Choosing N-representability conditions beyond P, Q and G: 12 electrons in 8 orbitals of the triplet [CH]=C([O])O

The triplet C₂H₂O₂ (SMILES [CH]=C([O])O, with its heavy atoms numbered from the left). It lies in the xy plane. Bond lengths in Å: C2–O3 1.22. We keep 12 electrons in 8 localized ROHF/6-31G orbitals of the triplet, and freeze the other 18. Filled in the mean field: 1 = sp(O3), 2 = sp(O4), 3 = pz(O4), 4 = πz(C2–O3), 5 = p(O3). Half filled: 6 = sp(C1), 7 = pz(C1). Empty: 8 = πz*(C2–O3).

H = Σ h_pq E_pq + ½ Σ (pq|rs)(E_pq E_rs − δ_qr E_ps), where E_pq = a_p†a_q + b_p†b_q, and a and b annihilate up and down electrons. Our bounds are for this finite model, defined by these rounded integrals, with h_pq = h_qp, (pq|rs) = (qp|rs) = (rs|pq) and all others zero. Repulsion integrals under 8 were replaced by their mean field. All energies are in millihartree.
h11 = −5424, h22 = −4746, h33 = −4515, h44 = −4876, h55 = −5118, h66 = −3194, h77 = −3328, h88 = −4181, h12 = 11, h15 = −33, h16 = 19, h25 = 19, h26 = −44, h34 = 43, h37 = −2, h38 = −4, h47 = 354, h48 = 352, h56 = 229, h78 = −481
(11|11) = 874, (11|22) = 208, (11|33) = 220, (11|44) = 580, (11|55) = 702, (11|66) = 212, (11|77) = 251, (11|88) = 432, (22|22) = 892, (22|33) = 688, (22|44) = 250, (22|55) = 237, (22|66) = 196, (22|77) = 202, (22|88) = 320, (33|33) = 721, (33|44) = 272, (33|55) = 248, (33|66) = 218, (33|77) = 223, (33|88) = 354, (44|44) = 566, (44|55) = 566, (44|66) = 254, (44|77) = 293, (44|88) = 484, (55|55) = 726, (55|66) = 239, (55|77) = 271, (55|88) = 441, (66|66) = 605, (66|77) = 486, (66|88) = 308, (77|77) = 515, (77|88) = 336, (88|88) = 520
(14|14) = 70, (15|15) = 106, (17|17) = 11, (18|18) = 40, (23|23) = 82, (28|28) = 9, (34|34) = 9, (38|38) = 48, (45|45) = 26, (47|47) = 40, (48|48) = 131, (56|56) = 19, (58|58) = 11, (67|67) = 38, (68|68) = 8, (78|78) = 52
(11|16) = −24, (11|25) = −8, (11|34) = −41, (11|37) = 22, (11|38) = 55, (11|47) = −115, (11|48) = −173, (11|56) = −79, (11|78) = 95, (22|15) = 12, (22|26) = 23, (22|37) = −46, (22|38) = −114, (22|48) = 47, (22|78) = 32, (33|15) = 9, (33|26) = 15, (33|37) = −45, (33|38) = −108, (33|48) = 58, (33|78) = 34, (44|34) = −15, (44|37) = 18, (44|38) = 57, (44|47) = −72, (44|48) = −69, (44|56) = −46, (44|78) = 77, (55|16) = −12, (55|25) = −9, (55|34) = −29, (55|37) = 19, (55|38) = 50, (55|47) = −94, (55|48) = −128, (55|56) = −75, (55|78) = 81, (66|16) = 16, (66|26) = −8, (66|34) = 11, (66|37) = 11, (66|38) = 14, (66|47) = 50, (66|48) = 19, (66|56) = 47, (66|78) = −81, (77|15) = −8, (77|16) = 12, (77|34) = 9, (77|37) = 13, (77|38) = 20, (77|47) = 48, (77|48) = 10, (77|56) = 28, (77|78) = −76, (88|34) = 12, (88|37) = 10, (88|38) = 44, (88|47) = −17, (88|48) = 39, (88|56) = −17, (88|78) = 48
(13|14) = −12, (13|18) = 10, (14|17) = −27, (14|18) = −51, (15|16) = −19, (17|18) = 20, (23|27) = −9, (23|28) = −26, (34|47) = 14, (34|48) = 32, (37|38) = 16, (45|57) = −8, (45|58) = −14, (47|48) = 54, (47|56) = 22, (47|78) = −33, (48|56) = 27, (48|78) = −17, (56|78) = −22, (67|68) = −14

How cheaply can we bound the energy E of the lowest triplet to within 0.4? The variational 2-RDM (two-electron reduced density matrix) lower bound, or bootstrap, is a semidefinite program. Its unknowns are the one- and two-body moments (expectation values), and it minimizes ⟨H⟩ under conditions that the true state meets. The moments that it finds, the minimizer, need not be those of any state. They can be taken real, and averaged over spin rotations and the changes of orbitals' signs that leave H unchanged. For an open shell, averaging over rotations makes the program smaller but the bound weaker. We start with the sum rules ⟨N⟩ = 12, ⟨E_pq N⟩ = 12⟨E_pq⟩ and ⟨S²⟩ = 2, and with ⟨O†O⟩ ≥ 0 for every O that removes two electrons (the P condition), adds two (Q) or moves one (G). At each step we try further conditions, going on to larger ones, up to a limit, if none gains much. We shortlist them by their results, and from that list keep the cheapest that meets the target, or else the cheapest that gains at least three quarters as much as the best.

For orbital 1, say, α1 = a1†a1, β1 = b1†b1, α1′ = 1 − α1, n1 = E11, m1 = 2 − n1, q1 = n1 − 1, S1 is its spin, and z1, s1 and d1 project on zero, single and double occupation. A configuration lists the number of electrons in each orbital. The upper bound comes from a trial state, here the lowest triplet eigenvector, at −31740.463. Its main configurations, with their weights rounded down, are 22222110 94.5%, 22202112 1.8%, 22212111 1.4%, 22212120 0.62%, 22202121 0.52%, 22221201 0.28%. Numbers are computed in floating point unless they are called proved. Proved bounds are rounded outwards. Unproved energies and gains can be off by 1 in their last digit, as we round them so that they add up. Working uses the printed numbers, an expectation value given without working uses the unrounded moments, and a 0 may be a small number rounded.

Step 1. P, Q and G give −31745.886, which leaves a gap of 5.423. We show a few of the moments, rounded, in units of 10⁻⁴. We mostly pick ones that differ a lot from the trial state's, or that a test below depends on.
moment | meaning | trial state | minimizer
d8 | πz*(C2–O3) doubly occupied | 204 | 333
m5 | holes in p(O3) | 73 | 200
S4·S6 | spin correlation of πz(C2–O3) and sp(C1) | 47 | 120
S6·S8 | spin correlation of sp(C1) and πz*(C2–O3) | 10 | 104
S7·S8 | spin correlation of pz(C1) and πz*(C2–O3) | −112 | −238
E87 | an electron from pz(C1) to πz*(C2–O3) | 373 | 615
E84² | a pair from πz(C2–O3) to πz*(C2–O3) | −2659 | −2974
Against the trial state, the minimizer changes the terms of H that move no electrons by +9.93. Among the others, it saves most on moving a pair from πz(C2–O3) to πz*(C2–O3) (−4.13), then an electron from pz(C1) to πz*(C2–O3) (−2.92), then an electron from πz(C2–O3) to πz*(C2–O3) (−2.83).

Erdahl's T1 condition is ⟨O†O + OO†⟩ ≥ 0 for any sum O of products of three annihilators. The three-body terms cancel. T2 is like T1, but for products of a creator followed by two annihilators. The negative eigenvalues of the whole T1 matrix, over spin orbitals, add up to −1291 in those units, with most weight on products of the orbitals 478 (29%), 468 (21%), 678 (9%) and 668 (8%). Those of T2 add up to −5693, led by 8†78 (11%), 8†48 (8%), 8†68 (7%) and 7†48 (6%).

To find the numbered tests, we scan thousands of simple inequalities at the minimizer, and pick a few that it breaks, favouring short ones with a large estimated gain.

(1) An odd number of electrons in pz(C1) leaves a net spin. With Y = q7 and T = S7 + 2 S8, Y + 2Tz is odd, so its square is at least 1, and averaging over rotations gives 3Y² + 4T² ≥ 3.
⟨Y²⟩ = ⟨1 − s7⟩ = 10000 − 9814 = 186
⟨T²⟩ = ⟨¾ s7 + 3 s8 + 4 S7·S8⟩ = ¾(9814) + 3(97) + 4(−238) = 6699.5
⟨3Y² + 4T² − 3⟩ = 3(186) + 4(6699.5) − 30000 = −2644, which is impossible. The trial state gives 1208. Mixing in 2644/3852 ≈ 69% of the trial state would repair it, so alone it can close at most that much of the gap.

(2) While sp(C1) holds one electron, the other orbitals have spin ½ or 3/2, to make 1 in all. Then S6·S = ½(S² + S6² − (S − S6)²) is 1 or −½. So S6·S ≤ s6.
⟨S6·S⟩ = ⟨¾ s6 + S1·S6 + S2·S6 + S3·S6 + S4·S6 + S5·S6 + S6·S7 + S6·S8⟩ = ¾(9914) + 2 + 0 + 6 + 120 + (−35) + 2423 + 104 = 10055.5
⟨s6 − S6·S⟩ = 9914 − 10055.5 = −141.5, which is impossible. The trial state gives 2.5.

Braces limit O to some orbitals. Three sets in braces give the orbitals for each of O's three factors. Doublet or quartet limits O to that spin. We can ask that a few orbitals have a positive reduced density matrix, with only the electron numbers and spins that the other orbitals can complete. Its higher moments are new unknowns, shared with any other condition on those orbitals. A triangle inequality says that the probabilities of an occupation pattern on three spin orbitals and of its opposite have a nonnegative sum. The Brillouin conditions are ⟨[H, E_pq]⟩ = 0, which holds in any eigenstate.
A condition's cost is its number of Lagrange multipliers: one for an equation or inequality, and r(r + 1)/2 for each spin block with r rows, which makes 6304 for P, Q and G. Its least eigenvalue is that of its matrix at the current minimizer, in the moments' units, with a row for each distinct product of operators. Its gain is the rise in the bound when we add it and solve again. A density matrix has a row for each allowed state. Higher moments are chosen to make the least eigenvalue as large as possible, even where kept conditions share them.
To search for good orbitals for a type of condition, we estimate the gains of many choices, solve with up to three of the most promising, and list the best. Other candidates may just take the orbitals of a numbered test. In all we solve with 12 conditions, and list 10.
condition | cost | least eigenvalue | gain
(2) alone | 1 | – | 0.518
(1) alone | 1 | – | 0.417
(2) for every choice of orbitals | 8 | – | 0.578
density matrix of {7,8} | 14 | −31 | 0.771
Brillouin conditions | 28 | – | 0.000
T2 on {4,7,8}†{8}{4,7} | 99 | −155 | 1.024
quartet T2 on {3,4,7,8} | 300 | −157 | 1.701
density matrix of {4,6,7,8} | 427 | −8.1 | 3.770
T1 on {4,7,8}{6,7,8}{4,5,6,8} | 650 | −131 | 2.365
all triangle inequalities | 1120 | −110 | 0.501
Nothing comes from the Brillouin conditions, since P, Q and G are the same in any orbitals, so that no rotation of the minimizer can lower its energy. We keep the density matrix of {4,6,7,8}, and the gap falls to 1.653.

Step 2. The unit is now 10⁻⁵.
moment | meaning | trial state | minimizer
m5 | holes in p(O3) | 727 | 1165
z1 | sp(O3) empty | 38 | 42
S1·S6 | spin correlation of sp(O3) and sp(C1) | 0 | 14
S5·S6 | spin correlation of p(O3) and sp(C1) | 0 | −399
E65E87 | electrons from p(O3) to sp(C1) and from pz(C1) to πz*(C2–O3) | 4504 | 8023

The negative eigenvalues of T1 add up to −2241, led by 577 (16%), 667 (10%), 468 (10%) and 668 (9%). Those of T2 add up to −11970, led by 5†66 (6%), 7†48 (5%), 6†48 (3%) and 6†68 (3%).

(3) The spin of sp(C1) can couple to sp(O3) only while that holds one electron, and S1·S6 is −¾ in a singlet and ¼ in a triplet. So S1·S6 ≤ ¼ s1.
⟨¼ s1 − S1·S6⟩ = ¼(1) − 14 = −13.75, which is impossible. The trial state gives 0.1.

We solve with 11 conditions, and list 7.
condition | cost | least eigenvalue | gain
(3) alone | 1 | – | 0.006
density matrix of {1,6} | 14 | −7.4 | 0.006
quartet T2 on {1,3,5} | 45 | −0.85 | 0.001
T1 on {5,6}{4,7,8}{4,7,8} | 192 | −336 | 0.346
density matrix of {5,6,7,8} | 427 | −26 | 0.965
T2 on {5,6}†{3,4,7,8}{3,4,7,8} | 606 | −343 | 0.593
all triangle inequalities | 1120 | −9.2 | 0.006
The last addition has cut the gain of all triangle inequalities from 0.501 to 0.006. We keep the density matrix of {5,6,7,8}, and the gap falls to 0.688.

Step 3. The unit is now 10⁻⁴.
moment | meaning | trial state | minimizer
n8 | electrons in πz*(C2–O3) | 658 | 682
m5n8 | holes in p(O3) times electrons in πz*(C2–O3) | 52 | 81
S5·S6 | spin correlation of p(O3) and sp(C1) | 0 | −14
E84² | a pair from πz(C2–O3) to πz*(C2–O3) | −2659 | −2693
E64E75 | electrons from πz(C2–O3) to sp(C1) and from p(O3) to pz(C1) | 294 | 392

The negative eigenvalues of T1 add up to −41, led by 588 (23%), 467 (15%), 577 (12%) and 468 (10%). Those of T2 add up to −576, led by 4†58 (4%), 5†66 (4%), 4†48 (4%) and 6†48 (3%).

We solve with 8 conditions, and list 5.
condition | cost | least eigenvalue | gain
quartet T2 on {1,3,5} | 45 | −0.19 | 0.002
T2 on {4,7,8}†{6}{5,6} | 51 | −9.2 | 0.082
density matrix of {4,5,6,7} | 427 | −0.50 | 0.214
T2 on {5,6}†{3,4,7,8}{3,4,7,8} | 606 | −14 | 0.150
T1 on {5,6}{3,4,7,8}{3,4,7,8} | 606 | −9.2 | 0.046
We keep the density matrix of {4,5,6,7}, and the gap falls to 0.474.

Step 4. The unit is now 10⁻⁵.
moment | meaning | trial state | minimizer
m3q6 | holes in pz(O4) times excess electrons in sp(C1) | 4 | 163
S3·S5 | spin correlation of pz(O4) and p(O3) | 0 | 28
S5·S6 | spin correlation of p(O3) and sp(C1) | 0 | −38
E43 | an electron from pz(O4) to πz(C2–O3) | 757 | 907
E84E65 | electrons from πz(C2–O3) to πz*(C2–O3) and from p(O3) to sp(C1) | −5062 | −5650
Against the trial state, the minimizer changes the terms of H that move no electrons by +0.97. Among the others, it saves most on moving two electrons from πz(C2–O3) and p(O3) to sp(C1) and πz*(C2–O3) (−0.32), then a pair from pz(O4) to πz*(C2–O3) (−0.24), then a pair from πz(C2–O3) to πz*(C2–O3) (−0.21).

The negative eigenvalues of T1 add up to −204, led by 588 (24%), 388 (17%), 488 (15%) and 468 (9%). Those of T2 add up to −3697, led by 3†45 (4%), 4†48 (4%), 4†58 (4%) and 4†38 (3%).

(4) This tests the amplitude for moving an electron from pz(O4) to πz(C2–O3) with the T2 operators u = b3†a3b5, v = b3†a4b5, w = b4†a3b5 and x = b4†a4b5, writing (u,v) for ⟨u†v + vu†⟩.
(u,u) = ⟨α3β3′β5 + α3′β3β5′⟩ = ⟨½ m3 − z3 − ⅔ S3·S5⟩ = 43
(v,v) = ⟨β3′α4β5 + β3α4′β5′⟩ = ⟨½ m3 − ¼ m3m4 − ¼ m3m5 + ¼ m4m5 + ⅓ S3·S4 − ⅓ S3·S5 − ⅓ S4·S5⟩ = 163
(w,w) = ⟨α3β4′β5 + α3′β4β5′⟩ = ⟨½ m4 − ¼ m3m4 + ¼ m3m5 − ¼ m4m5 + ⅓ S3·S4 − ⅓ S3·S5 − ⅓ S4·S5⟩ = 3540
(x,x) = ⟨α4β4′β5 + α4′β4β5′⟩ = ⟨½ m4 − z4 − ⅔ S4·S5⟩ = 1168
(u,v) = ⟨a4†a3β3′ − a4†a3β5′⟩ = ⟨½ E43m3 − ⅓ E43m5 + ⅙ E45E53⟩ = 40
(u,w) = ⟨−b4†b3 + b4†b3α3′ + b4†b3β5′⟩ = ⟨−½ E43 + ½ E43m3 + ⅙ E43m5 + ⅙ E45E53⟩ = −416
(u,x) = ⟨−a3†b4†b3a4⟩ = ⟨⅔ S3·S4⟩ = −19
(v,w) = ⟨−a4†b4†b3a3⟩ = ⟨−½ E43²⟩ = −494
(v,x) = ⟨−b4†b3 + b4†b3α4′ + b4†b3β5′⟩ = ⟨−½ E43 + ½ m4E43 + ⅙ E43m5 + ⅙ E45E53⟩ = −252
(w,x) = ⟨a4†a3β4′ − a4†a3β5′⟩ = ⟨½ m4E43 − ⅓ E43m5 + ⅙ E45E53⟩ = 205
For O = 19u + 5v + 3w + x, (O,O) = 361(43) + 25(163) + 9(3540) + 1168 + 190(40) + 114(−416) + 38(−19) + 30(−494) + 10(−252) + 6(205) = −4030, which is impossible. The trial state gives 2859.

We solve with 13 conditions, and list 9.
condition | cost | least eigenvalue | gain
Brillouin conditions | 28 | – | 0.004
T2 on {3,4}†{5}{3,4} | 46 | −30 | 0.005
quartet T2 on {3,4,7,8} | 300 | −4.5 | 0.009
(4) for every choice of orbitals | 336 | – | 0.003
density matrix of {3,4,5,8} | 427 | −2.1 | 0.131
T1 on {5,6}{3,4,7,8}{3,4,7,8} | 606 | −20 | 0.003
T2 on {5,6}†{3,4,7,8}{3,4,7,8} | 606 | −61 | 0.027
T2 on {3,4}†{5,6}{3,4,7,8} | 664 | −48 | 0.047
all triangle inequalities | 1120 | −2.3 | 0.000
We keep the density matrix of {3,4,5,8}, and the gap falls to 0.343.

T2′ extends T2 by letting each of its two squares add its own single annihilators, on any of the same orbitals, to O.
These four additions cost 1708, and meet the target. Leaving out each addition in turn would lose 1.938, 0.370, 0.227 and 0.131. For comparison, P, Q and G would leave 2.583 with all of T1 at a cost of 15792, or 0.114 with all of T2′ at a cost of 164856.

For the member of the multiplet with Sz = S, which S₊ annihilates, instead of the average over rotations, P, Q and G alone would cost 18200 and leave an energy gap of 0.121.

For the conditions that we kept, the Lagrange multipliers write H as a constant plus terms with nonnegative expectation values (a sum-of-squares certificate, too long to print). Rounding them and the trial state, checking in exact arithmetic and rounding the result outwards proves −31740.807 ≤ E ≤ −31740.463.
Evaluating the certificate in the trial state shows where the remaining gap is, rounded so as to add up: 0.090 in Q, 0.141 in G, 0.052 in the density matrix of {4,6,7,8}, 0.018 in the density matrix of {5,6,7,8}, 0.018 in the density matrix of {4,5,6,7} and 0.024 in the density matrix of {3,4,5,8}. The other condition has under 0.001.